Saturation field of competing exchange on a bond-depleted triangular lattice, J = (−1, 0.8, 1)

Spins 1/2 sit on an infinite triangular lattice with 2/9 of its bonds removed. Its 2D cell has three sites (A, B1, B2), and B1(−1,1) is B1 shifted by (−1,1) cells. Each cell's seven bonds form three symmetry classes:
class 1, J₁ = −1: A–B1(−1,1), A–B2(1,0) (making three-site paths)
class 2, J₂ = 0.8: B1–B2 (making dimers)
class 3, J₃ = 1: A–B1, A–B1(0,1), A–B2, A–B2(0,1) (making one-dimensional strands)
H = Σ J Sᵢ·Sⱼ − h Σ Sᶻᵢ counts each bond once, with ħ = 1. Bound h*, the least h at which the fully polarized state is a ground state.

Bounds are rounded outwards (lower ones down, upper ones up). Gaps come from the printed bounds.

Let p₁, p₂, p₃ average the singlet projector Π = 1/4 − S·S by class, and n average ν = 1/2 − Sᶻ. A cell's energy exceeds the polarized state's by 2p₁ − 0.8 p₂ − 4p₃ + 3hn. Since 0 ≤ Πᵢⱼ ≤ νᵢ + νⱼ, and the antiferromagnetic couplings sum to 4 at A and 2.8 at B1, h* ≤ 4.

Give a magnon, or one flipped spin, the amplitudes u = 3, −2, −2 on A, B1, B2, changing sign with each step along the first axis. A bond's Π is then (Δu)²/2, and by class Σ(Δu)² is 2 × 1² = 2, 0 and 4 × 5² = 100. So h* ≥ (−2 + 100)/(2 × 17) = 49/17 > 2.882.

This optimized state lies below the polarized one for h under its entry, by interval arithmetic.
state | h* ≥
one magnon, with Bloch phases (180°, 0°) per cell | 2.886
A search for compact bound states of two, three or four magnons found none that beats one magnon.

Spread the coefficients of 2p₁ − 0.8 p₂ − 4p₃ + 3hn over a cluster to make an operator W, perhaps with added terms whose weights cancel over equivalent places. If W ≥ 0, then summing its symmetry copies shows that no state lies below the polarized one, so h* ≤ h. Here is one of 12 clusters tried with tuned weights, the best trade-off of bound and simplicity in its size range:
I, a class-2 bond with its four neighbours: B1, B2, A, A(0,−1), A(−1,0), A(1,−1)
The table has the best h at which a search by Newton's method certified each, to 0.001, with the number of free weights in brackets.
cluster | sites | equal weights | tuned weights | added pair terms | added three-site terms | gap relative to 2.886 | seconds
I | 6 | 4.933 | 2.887 (1) | none free | none free | 0.035% | 1

At h = 2.89, number the sites of I from 1 to 6 and share out these weights evenly:
Π, class 1, total 2: 2 over 1–6, 2–5
Π, class 2, total −0.8: −0.8 over 1–2
Π, class 3, total −4: −4 over 1–3, 1–4, 2–3, 2–4
ν, A sites, total 2.89: 3.29 over 3, 4; −0.4 over 5, 6
ν, B sites, total 5.78: 5.78 over 1, 2
With 1 to 6 flipped spins, W's lowest levels are 0.0010, 0.13, 0.38, 1.2, 4.4, 8.7. Interval Cholesky factorization proves W ≥ 0.0010 outside the polarized state, where it vanishes, so h* ≤ 2.89. The table's 2.887 comes from a separate certificate at that h, with the weights tuned to seven decimals.

The best upper bound is the table's entry for I with tuned weights, whose certificate isn't printed. So 2.886 ≤ h* ≤ 2.887. The two sides are only 0.001 apart.